Weighted clusters for the SU(4) Heisenberg model on a partly diamond-decorated martini lattice, J = (1, 1, 0.8)

SU(4) spins, each with four colours, sit on the infinite martini lattice with each bond of one kind replaced by a bonded pair of sites, each joined to both its ends. Its 2D cell has ten sites (A1 to A3, B1 to B6, C), and C(0,−1) is C shifted by (0,−1) cells. Each cell's 18 bonds form three symmetry classes:
class 1, J₁ = 1: A1–B1, A1–B2, A1–B4, A1–B6, A2–B1, A2–B3, A2–B5, A2–B6, A3–B2, A3–B3, A3–B4, A3–B5 (making 9-site groups)
class 2, J₂ = 1: B1–B6, B2–B4, B3–B5 (making dimers)
class 3, J₃ = 0.8: A1–C(0,−1), A2–C, A3–C(−1,0) (original bonds, making three-arm stars)
H = Σ J Pᵢⱼ counts each bond once. Pᵢⱼ swaps two sites' colours. Bound the ground-state energy per site, e.

Bounds are rounded outwards (lower ones down, upper ones up). Unless stated otherwise, gaps and percentages come from the printed numbers.

Let p₁, p₂, p₃ be the means of ⟨P⟩ over each class. Then e = 1.2 p₁ + 0.3 p₂ + 0.24 p₃. The contents of Young diagrams with at most four rows show p₂ ≥ −1 on a bond, 4p₁ ≥ −3 on a four-arm star (A1, B1, B2, B4, B6) and 4p₁ + p₃ ≥ −3 on a five-arm star (A1, B1, B2, B4, B6, C(0,−1)). Multiplying by 0.3, 0.06 and 0.24 and summing gives e ≥ −1.2000.

Any state bounds e from above. These repeat a unit along the given cell vectors, perhaps with commuting or disjoint gates on top, so that interval arithmetic can evaluate them on the infinite lattice.
optimized unit | repeated by | e ≤
ten unentangled spins | (1,0) (0,1) | 10⁻⁶
one 8-site, one 6-site, one 5-site and one 1-site cluster | (1,0) (1,−2) | −0.8758
one 8-site, one 6-site, one 5-site and one 1-site cluster joined by five 2-site gates | (1,0) (1,−2) | −0.9098

For Anderson's cluster bound, spread one cell's total couplings, 12 for p₁, 3 for p₂ and 2.4 for p₃, over the matching terms in a cluster, to make an operator W. Averaged over its symmetry copies, ⟨W⟩ = 10e in the ground state, so e ≥ λ/10 for its lowest eigenvalue λ. The weights can be tuned, and other terms added with weights that cancel over equivalent places, since neither changes that average. These are four of 28 clusters tried with tuned weights, each the best trade-off of bound and simplicity in its size range, except III, picked as a weaker contrast:
I, A1 with its five neighbours: A1, C(0,−1), B1, B2, B4, B6
II, A1 with its five neighbours and two further sites: A1, C(0,−1), B1, B2, B4, B6, A2, A3
III, a class-2 bond with its two neighbours and four further sites: B1, B6, A1, A2, C, C(0,−1), A3(1,0), A3(1,−1)
IV, A1 with its five neighbours and four further sites: A1, C(0,−1), B1, B2, B4, B6, A2, A3, B3, B5

The table has certified lower bounds on e, with the number of free weights in brackets. The gap is from a row's best bound to the best trial state's energy, relative to 1.3448, that state's depth below the infinite-temperature energy 0.435.
cluster | sites | bonds by class | equal weights | tuned weights | added pair terms | added three-site terms | gap | seconds
I | 6 | 4+2+1 | −1.1904 | none free | none free | none free | 21% | 0.1
II | 8 | 8+2+1 | −1.2959 | −1.1488 (1) | −1.1444 (2) | −1.1370 (4) | 17% | 0.4
III | 8 | 4+1+4 | −1.6012 | −1.4926 (1) | none free | none free | 43% | 0.3
IV | 10 | 12+3+1 | −1.1760 | −1.1336 (3) | −1.1191 (7) | not run | 16% | 3
On IV, tuned weights close 16% of the gap from −1.1760 and added pair terms 5.4%. The 6 sites of I beat the 8 of III by 0.3022.

Number the sites of IV from 1 to 10. Each row's terms share its weight evenly.
for | terms | equal weight | mean in a ground state of that W | tuned weight
p₁ | 1–3, 1–4, 1–5, 1–6 | 4 | −0.421 | 8.8
p₁ | 3–7, 4–8, 5–8, 6–7 | 4 | −0.649 | 1.9
p₁ | 7–9, 7–10, 8–9, 8–10 | 4 | −0.588 | 1.3
p₂ | 3–6, 4–5 | 2 | −1.000 | 2
p₂ | 9–10 | 1 | −1.000 | 1
p₃ | 1–2 | 2.4 | −0.886 | 2.4
Equal weights let p₁ be −0.649 on 3–7 but −0.421 on the equivalent 1–3. Tuning gives these two terms the weights 0.48 and 2.2, and both means become −0.546 in a mixture of the tuned W's lowest states. For the Young diagrams [3,3,2,2], [3,3,3,1], [4,2,2,2], [4,3,2,1], [5,2,2,1], W's lowest levels are −11.3362, −11.1370, −11.0533, −10.4223, −9.7225, and no other sector goes below the least of them. With these rounded weights, interval Cholesky factorization proves W ≥ −11.3362, so e ≥ −1.1337. The table's −1.1336 comes from a separate certificate, with the weights tuned to seven decimals.

That optimum still tells apart operators that the lattice makes equivalent. Added terms equalize the sets (a), (b) and (c) in turn, each the best of up to four tried, using three of the four further free weights.
set | added terms | mean just before its turn | weight
(a) | P on 3–5, 4–6 | 0.306 | 0.86
(a) | P on 3–10, 4–10, 5–9, 6–9 | 0.181 | −0.86
(b) | P on 3–4, 5–6 | 0.308 | 0.86
(b) | P on 3–9, 4–9, 5–10, 6–10 | 0.175 | −0.86
(c) | P on 1–7, 1–8 | 0.233 | 0.37
(c) | P on 7–8 | −0.127 | −0.37
The six earlier weights are now 7.75, 2.39, 1.86, 2.73, 0.27, 2.4. With this rounding, W ≥ −11.1955, so e ≥ −1.1196, a gain of 0.0141. With unrounded weights, the three steps bring 15%, 20% and 65% of the gain. The table's −1.1191 comes from a separate certificate, with all seven free weights tuned to seven decimals.

The best lower bound is the table's entry for IV with added pair terms, whose certificate isn't printed. So −1.1191 ≤ e ≤ −0.9098, which is 0.9098 to 1.1191 below the unentangled state's 0.
uncertified mean | optimum of cluster IV | best trial state | difference × coefficient in e
p₁ | −0.5309 | −0.5334 | −0.0030
p₂ | −1.0000 | −0.8114 | 0.0566
p₃ | −0.7586 | −0.1099 | 0.1557
The last column adds up to 0.2093, which is cluster IV's gap.

Retuning cluster II, without added terms, at other values of J₂ gives these bounds, beside its uncertified means:
J₂ | e ≥ | p₁ | p₂ | p₃
0.25 | −0.9238 | −0.60 | −1.00 | −0.52
0.5 | −0.9988 | −0.60 | −1.00 | −0.52
0.75 | −1.0738 | −0.60 | −1.00 | −0.52
1.25 | −1.2238 | −0.60 | −1.00 | −0.52
1.5 | −1.2988 | −0.60 | −1.00 | −0.52
2 | −1.4488 | −0.60 | −1.00 | −0.52
Used as a trial state at another J₂, the original ground state has energy e + (0.3 p₂)(J₂ − 1), which can't be below that row's bound. Since e ≤ −0.9098, J₂ = 0.25 gives p₂ ≤ (−0.9238 + 0.9098)/(−0.225) ≤ 0.063.